Testing a bound from the variance for a linear rotor in an axial field

(a) A linear rotor has H = L² + V with V = −9 cos²θ + cos³θ, in units of its rotational constant. E₀ is its lowest energy with L_z = 2. Writing ψ = f(θ) sin²θ e^(2iϕ) turns H into −∇² + V on f, where ∇²f = f″ + 5f′ cot θ, with weight sin⁵θ, and V gains the constant 6. With c = cos θ ∈ [−1, 1] and the constant 6 included, V = c³ − 9c² + 6. The state f = 1 + c/2 has mean energy η and variance σ². Let C = η − σ. Prove or refute the claim E₀ ≥ C.
(b) A linear rotor has H = L² + V with V = −9 cos²θ + 4 cos³θ, in units of its rotational constant. With c = cos θ ∈ [−1, 1] and the constant 6 included, V = 4c³ − 9c² + 6. Let C = η − σ²/6, which is Temple's formula with the free problem's first spacing. The rest is as in (a).
(c) A linear rotor has H = L² + V with V = −9 cos²θ + 9 cos³θ, in units of its rotational constant. With c = cos θ ∈ [−1, 1] and the constant 6 included, V = 9c³ − 9c² + 6. Let C = η − σ²/6, which is Temple's formula with the free problem's first spacing. The rest is as in (a).

Bounds are rounded outwards (lower ones down, upper ones up), energy variances are rounded up, and in the proof C is rounded towards E₀. Gaps and percentages come from the rounded numbers as printed.

(a) For f = 1 + c/2, (H − 5)f = c⁴/2 − 7c³/2 − 9c² + 7c/2 + 1. Averaging over the normalized measure, ⟨cⁿ⁺²⟩/⟨cⁿ⟩ = (n + 1)/(n + 7) and odd moments vanish, so ⟨c²⟩ = 1/7, ⟨c⁴⟩ = 1/21, ⟨c⁶⟩ = 5/231 and ⟨c⁸⟩ = 5/429. Then
  ‖f‖² = ⟨c²/4 + c + 1⟩ = 1/28 + 1 = 29/28
  (f, (H − 5)f) = ⟨c⁵/4 − 5c⁴/4 − 8c³ − 29c²/4 + 4c + 1⟩ = −5/84 − 29/28 + 1 = −2/21
  ‖(H − 5)f‖² = ⟨c⁸/4 − 7c⁷/2 + 13c⁶/4 + 133c⁵/2 + 115c⁴/2 − 70c³ − 23c²/4 + 7c + 1⟩ = 5/1716 + 65/924 + 115/42 − 23/28 + 1 = 3265/1092
so η = 5 + (−2/21)/(29/28) = 427/87 and σ² = (3265/1092)/(29/28) − (8/87)² < 2.88. Exactly, σ² = 283223/98397, so C = 427/87 − √(283223/98397) < 3.22. Some point of the spectrum lies within σ of η, but it need not be the lowest.

For real W(θ), integrating ‖f′ + Wf‖² by parts gives H = A†A + U, with A = d/dθ + W and U = V + div W − W², where div W = W′ + 5W cot θ. As A†A ≥ 0, E₀ ≥ inf U, and a number lies under U if the difference can be written with no negative term. With W = ac sin θ, U = a²c⁴ + c³ + (−a² + 7a − 9)c² + 6 − a, and inf U is largest near a = 1.59. For W = (3c/2) sin θ,
  div W = 21c²/2 − 3/2 and W² = 9c²/4 − 9c⁴/4
  U = 9c⁴/4 + c³ − 3c²/4 + 9/2
  U − 43/10 = 9c⁴/4 + c³ − 3c²/4 + 1/5 = (9/4)(c² + 2c/9 − 1/4)² + (19/72)(c + 9/19)² + 1/6080 ≥ 0
so E₀ ≥ 43/10 = 4.3. That exceeds C, so the claim is true here. From above, E₀ ≤ η.

So 4.30 ≤ E₀ ≤ 4.91, a gap of 4.2% of the height above the bottom of the well (14.5). Numerically (uncertified) E₀ ≈ 4.520. On the same scale the lower bound misses it by 1.5%, and the upper by 2.7%. C ≈ 3.211 lies below the numerical E₀ by 9.0% of that scale. The next level in this sector is near 8.81, against η ≈ 4.91.

(b) For f = 1 + c/2, (H − 5)f = 2c⁴ − c³/2 − 9c² + 7c/2 + 1. Averaging over the normalized measure, ⟨cⁿ⁺²⟩/⟨cⁿ⟩ = (n + 1)/(n + 7) and odd moments vanish, so ⟨c²⟩ = 1/7, ⟨c⁴⟩ = 1/21, ⟨c⁶⟩ = 5/231 and ⟨c⁸⟩ = 5/429. Then
  ‖f‖² = ⟨c²/4 + c + 1⟩ = 1/28 + 1 = 29/28
  (f, (H − 5)f) = ⟨c⁵ + 7c⁴/4 − 5c³ − 29c²/4 + 4c + 1⟩ = 1/12 − 29/28 + 1 = 1/21
  ‖(H − 5)f‖² = ⟨4c⁸ − 2c⁷ − 143c⁶/4 + 23c⁵ + 163c⁴/2 − 64c³ − 23c²/4 + 7c + 1⟩ = 20/429 − 65/84 + 163/42 − 23/28 + 1 = 10007/3003
so η = 5 + (1/21)/(29/28) = 439/87 and σ² = (10007/3003)/(29/28) − (4/87)² < 3.22. Exactly, σ² = 3480148/1082367, so C = 439/87 − (3480148/1082367)/6 > 4.510. Temple's inequality would need a proof that the rest of the spectrum in this sector lies above 439/87 + 6 = 961/87.

Take f = 1 − c/2 + c², so that f′ = (1/2 − 2c) sin θ. Averaging over the normalized measure, ⟨cⁿ⁺²⟩/⟨cⁿ⟩ = (n + 1)/(n + 7) and odd moments vanish, so ⟨c²⟩ = 1/7, ⟨c⁴⟩ = 1/21 and ⟨c⁶⟩ = 5/231. Then
  norm = ⟨c⁴ − c³ + 9c²/4 − c + 1⟩ = 1/21 + 9/28 + 1 = 115/84
  kinetic = ⟨−4c⁴ + 2c³ + 15c²/4 − 2c + 1/4⟩ = −4/21 + 15/28 + 1/4 = 25/42
  potential = ⟨4c⁷ − 13c⁶ + 18c⁵ − 73c⁴/4 + 7c³ + 9c²/2 − 6c + 6⟩ = −65/231 − 73/84 + 9/14 + 6 = 725/132
and E₀ ≤ (25/42 + 725/132)/(115/84) = 1125/253 < 4.447. That is less than C, so the claim is false.

A valid lower bound. With W = (bc + a) sin θ, U = b²c⁴ + (2ab + 4)c³ + (a² − b² + 7b − 9)c² + (6a − 2ab)c − a² − b + 6, and inf U is largest near a = −0.217 and b = 1.68. For W = (5c/3 − 1/4) sin θ,
  div W = 35c²/3 − 3c/2 − 5/3 and W² = −25c⁴/9 + 5c³/6 + 391c²/144 − 5c/6 + 1/16
  U = 25c⁴/9 + 19c³/6 − 7c²/144 − 2c/3 + 205/48
  U − 33/8 = 25c⁴/9 + 19c³/6 − 7c²/144 − 2c/3 + 7/48 = (25/9)(c² + 57c/100 − 1/5)² + (4/25)(c − 5/48)² + 19/576 ≥ 0
so E₀ ≥ 33/8 = 4.125.

So 4.125 ≤ E₀ ≤ 4.447, a gap of 1.9% of the height above the bottom of the well (17.4). Numerically (uncertified) E₀ ≈ 4.4152. On the same scale the lower bound misses it by 1.7%, and the upper by 0.18%. C ≈ 4.5101 lies above the numerical E₀ by 0.55% of that scale. The next level in this sector is near 8.77, against η ≈ 5.05.

(c) For f = 1 + c/2, (H − 5)f = 9c⁴/2 + 9c³/2 − 9c² + 7c/2 + 1. Averaging over the normalized measure, ⟨cⁿ⁺²⟩/⟨cⁿ⟩ = (n + 1)/(n + 7) and odd moments vanish, so ⟨c²⟩ = 1/7, ⟨c⁴⟩ = 1/21, ⟨c⁶⟩ = 5/231 and ⟨c⁸⟩ = 5/429. Then
  ‖f‖² = ⟨c²/4 + c + 1⟩ = 1/28 + 1 = 29/28
  (f, (H − 5)f) = ⟨9c⁵/4 + 27c⁴/4 − 29c²/4 + 4c + 1⟩ = 9/28 − 29/28 + 1 = 2/7
  ‖(H − 5)f‖² = ⟨81c⁸/4 + 81c⁷/2 − 243c⁶/4 − 99c⁵/2 + 243c⁴/2 − 54c³ − 23c²/4 + 7c + 1⟩ = 135/572 − 405/308 + 81/14 − 23/28 + 1 = 19561/4004
so η = 5 + (2/7)/(29/28) = 153/29 and σ² = (19561/4004)/(29/28) − (8/29)² < 4.65. Exactly, σ² = 558117/120263, so C = 153/29 − (558117/120263)/6 > 4.502. Temple's inequality would need a proof that the rest of the spectrum in this sector lies above 153/29 + 6 = 327/29.

Take f = 1 − c/2, so that f′ = (1/2) sin θ. Averaging over the normalized measure, ⟨cⁿ⁺²⟩/⟨cⁿ⟩ = (n + 1)/(n + 7) and odd moments vanish, so ⟨c²⟩ = 1/7 and ⟨c⁴⟩ = 1/21. Then
  norm = ⟨c²/4 − c + 1⟩ = 1/28 + 1 = 29/28
  kinetic = ⟨−c²/4 + 1/4⟩ = −1/28 + 1/4 = 3/14
  potential = ⟨9c⁵/4 − 45c⁴/4 + 18c³ − 15c²/2 − 6c + 6⟩ = −15/28 − 15/14 + 6 = 123/28
and E₀ ≤ (3/14 + 123/28)/(29/28) = 129/29 < 4.449. That is less than C, so the claim is false.

A valid lower bound. With W = (kc² + bc + a) sin θ, U = k²c⁶ + 2bkc⁵ + (2ak + b² − k²)c⁴ + (2ab − 2bk + 8k + 9)c³ + (a² − 2ak − b² + 7b − 9)c² + (−2ab + 6a − 2k)c − a² − b + 6, and inf U is largest near a = −0.674, b = 1.62 and k = −0.616. For W = (−2c²/3 + 5c/3 − 2/3) sin θ,
  div W = −16c³/3 + 35c²/3 − 8c/3 − 5/3 and W² = −4c⁶/9 + 20c⁵/9 − 29c⁴/9 + 29c²/9 − 20c/9 + 4/9
  U = 4c⁶/9 − 20c⁵/9 + 29c⁴/9 + 11c³/3 − 5c²/9 − 4c/9 + 35/9
  U − 15/4 = (c − 1/4)²[(4/9)(c² − 9c/4 − 5/3)² + (77/54)(c + 6/11)² + 422/15147] + (21025/323136)(c + 104/145)² ≥ 0
so E₀ ≥ 15/4 = 3.75.

So 3.750 ≤ E₀ ≤ 4.449, a gap of 3.2% of the height above the bottom of the well (22.0). Numerically (uncertified) E₀ ≈ 3.9581. On the same scale the lower bound misses it by 0.95%, and the upper by 2.2%. C ≈ 4.5024 lies above the numerical E₀ by 2.5% of that scale. The next level in this sector is near 8.61, against η ≈ 5.28.